The order of the low levels of NH⁶⁺ at R = 1.5 bohr

Two electrons move in the continuum around fixed nuclei: N and H are a distance R apart, where R = 1.5. In atomic units Ĥ = h₁ + h₂ + 1/r₁₂, with h = −∇²/2 − 7/r_N − 1/r_H. Energies omit the nuclear repulsion, 7/1.5 ≈ 4.667. The point group is C∞v, of whose rotations about the z axis only multiples of 45° are used to sort the states. Levels are numbered 1¹Σ⁺, 2¹Σ⁺, … in each sector. How much of their order can be proved?

Bounds are rounded outwards (lower ones down, upper ones up). Gaps come from the printed numbers.

The states of h below −1.63 are counted by the eigenvalues above 1 of its Birman–Schwinger kernel. Expanding that in 1300 Sturmians, with a bound on the rest, shows that eigenvalue number 31 is at most 0.92, so there are only 30: 10×σ + 6×π + 3×δ + φ. Gaussian orbitals |i⟩ approximate those, and 5×σ + 3×π + δ more allow for correlation. Bounds on their residuals prove h ≥ Σ eᵢ|i⟩⟨i| − 1.63(1 − P), where P projects on all 43. These are the main ones used below, with their radius about the centre of charge, their mean inverse distance from each kind of centre (which shows where they sit) and their e:

orbital | √⟨r²⟩ | ⟨1/r_N⟩ | ⟨1/r_H⟩ | e
1σ | 0.310 | 7.00 | 0.67 | −25.171
2σ | 0.782 | 1.70 | 0.96 | −7.047
1π | 0.794 | 1.76 | 0.64 | −6.761
3σ | 0.963 | 1.77 | 0.51 | −6.637
4σ | 1.5 | 0.88 | 1.54 | −4.025
2π | 1.5 | 0.82 | 0.75 | −3.431
5σ | 1.8 | 0.80 | 0.57 | −3.271
1δ | 1.5 | 0.81 | 0.54 | −3.245
3π | 1.8 | 0.80 | 0.43 | −3.149
6σ | 2.0 | 0.80 | 0.36 | −3.079

Without repulsion a configuration has its bare energy, the sum of its e. A state with an electron outside P is only known to lie above −25.171 − 1.63 = −26.801, a ceiling on every bound from these orbitals. Bazley's projection restores part of the repulsion: by Cauchy–Schwarz, 1/r₁₂ is at least the operator that is (Q r₁₂ Q)⁻¹ on a set Q of configurations and 0 elsewhere, so that replacement lowers every level. Here Q holds all 1849 products, and the true Ĥ in the same space gives upper bounds (14 s). Each gap is relative to the level's distance below the one-electron ion at −25.167.

level | leading configuration (uncertified) | its bare energy | lower | upper | gap
1¹Σ⁺ | (1σ)² over 99% | −25.171 − 25.171 = −50.342 | −46.397 | −46.106 | 1.4%
1³Σ⁺ | 1σ 2σ 92% | −25.171 − 7.047 = −32.218 | −30.886 | −30.871 | 0.26%
2¹Σ⁺ | 1σ 2σ 94% | −25.171 − 7.047 = −32.218 | −30.722 | −30.675 | 0.85%
1³Π | 1σ 1π 98% | −25.171 − 6.761 = −31.932 | −30.432 | −30.412 | 0.38%
2³Σ⁺ | 1σ 3σ 93% | −25.171 − 6.637 = −31.808 | −30.415 | −30.398 | 0.32%
1¹Π | 1σ 1π 96% | −25.171 − 6.761 = −31.932 | −30.293 | −30.246 | 0.93%
3¹Σ⁺ | 1σ 3σ 94% | −25.171 − 6.637 = −31.808 | −30.249 | −30.198 | 1.0%
3³Σ⁺ | 1σ 4σ 96% | −25.171 − 4.025 = −29.196 | −28.409 | −28.384 | 0.78%
4¹Σ⁺ | 1σ 4σ 94% | −25.171 − 4.025 = −29.196 | −28.363 | −28.324 | 1.2%
2³Π | 1σ 2π 96% | −25.171 − 3.431 = −28.602 | −27.859 | −27.833 | 0.98%
2¹Π | 1σ 2π 95% | −25.171 − 3.431 = −28.602 | −27.845 | −27.814 | 1.2%
4³Σ⁺ | 1σ 5σ 93% | −25.171 − 3.271 = −28.442 | −27.756 | −27.735 | 0.82%
5¹Σ⁺ | 1σ 5σ 94% | −25.171 − 3.271 = −28.442 | −27.729 | −27.698 | 1.2%
1³Δ | 1σ 1δ 96% | −25.171 − 3.245 = −28.416 | −27.677 | −27.649 | 1.1%
1¹Δ | 1σ 1δ 96% | −25.171 − 3.245 = −28.416 | −27.675 | −27.647 | 1.1%
3³Π | 1σ 3π 95% | −25.171 − 3.149 = −28.320 | −27.607 | −27.586 | 0.87%
3¹Π | 1σ 3π 92% | −25.171 − 3.149 = −28.320 | −27.579 | −27.548 | 1.3%
5³Σ⁺ | 1σ 6σ 92% | −25.171 − 3.079 = −28.250 | −27.573 | −27.552 | 0.88%

The same calculation puts every other level at −27.531 or above, so exactly 5·1 + 4·2 + 5·3 + 4·6 = 52 states lie lower, counting each level's spin and spatial degeneracy. The proved order is 1¹Σ⁺ < 1³Σ⁺ < 2¹Σ⁺ < {1³Π, 2³Σ⁺} < {1¹Π, 3¹Σ⁺} < 3³Σ⁺ < 4¹Σ⁺ < {2³Π, 2¹Π} < 4³Σ⁺ < 5¹Σ⁺ < {1³Δ, 1¹Δ} < 3³Π < {3¹Π, 5³Σ⁺}, with overlapping enclosures in braces. Repulsion puts 2³Σ⁺ below 1¹Π, although 1σ 3σ starts 0.124 above 1σ 1π.

Separate Temple–Lehmann bounds with correlated Gaussians narrow 1¹Σ⁺ to [−46.115280, −46.115257], 1³Σ⁺ to [−30.87483, −30.87308], 2¹Σ⁺ to [−30.67947, −30.67863], 1³Π to [−30.41581, −30.41470] and 3¹Σ⁺ to [−30.20301, −30.20216]. That sharpens the order to 1¹Σ⁺ < 1³Σ⁺ < 2¹Σ⁺ < {1³Π, 2³Σ⁺} < 1¹Π < 3¹Σ⁺ < 3³Σ⁺ < 4¹Σ⁺ < {2³Π, 2¹Π} < 4³Σ⁺ < 5¹Σ⁺ < {1³Δ, 1¹Δ} < 3³Π < {3¹Π, 5³Σ⁺}.

Where one configuration makes up at least half of both a triplet and a singlet of the same symmetry, the best of these enclosures test Hund's rule. The means are those of the pure configuration in each spin:

configuration | levels | ⟨r₁₂⟩ | ⟨1/r₁₂⟩ | singlet − triplet | lower level
1σ 2σ | 1³Σ⁺, 2¹Σ⁺ | 0.843, 0.816 | 1.44, 1.69 | [0.19361, 0.19620] | triplet
1σ 1π | 1³Π, 1¹Π | 0.765, 0.726 | 1.59, 1.83 | [0.12170, 0.16981] | triplet
1σ 3σ | 2³Σ⁺, 3¹Σ⁺ | 0.836, 0.812 | 1.44, 1.72 | [0.19499, 0.21284] | triplet
1σ 4σ | 3³Σ⁺, 4¹Σ⁺ | 1.53, 1.53 | 0.817, 0.879 | [0.021, 0.085] | triplet
1σ 2π | 2³Π, 2¹Π | 1.52, 1.51 | 0.798, 0.822 | [−0.012, 0.045] | undecided
1σ 5σ | 4³Σ⁺, 5¹Σ⁺ | 1.66, 1.66 | 0.743, 0.783 | [0.006, 0.058] | triplet
1σ 1δ | 1³Δ, 1¹Δ | 1.46, 1.46 | 0.803, 0.807 | [−0.026, 0.030] | undecided
1σ 3π | 3³Π, 3¹Π | 1.67, 1.67 | 0.764, 0.814 | [0.007, 0.059] | triplet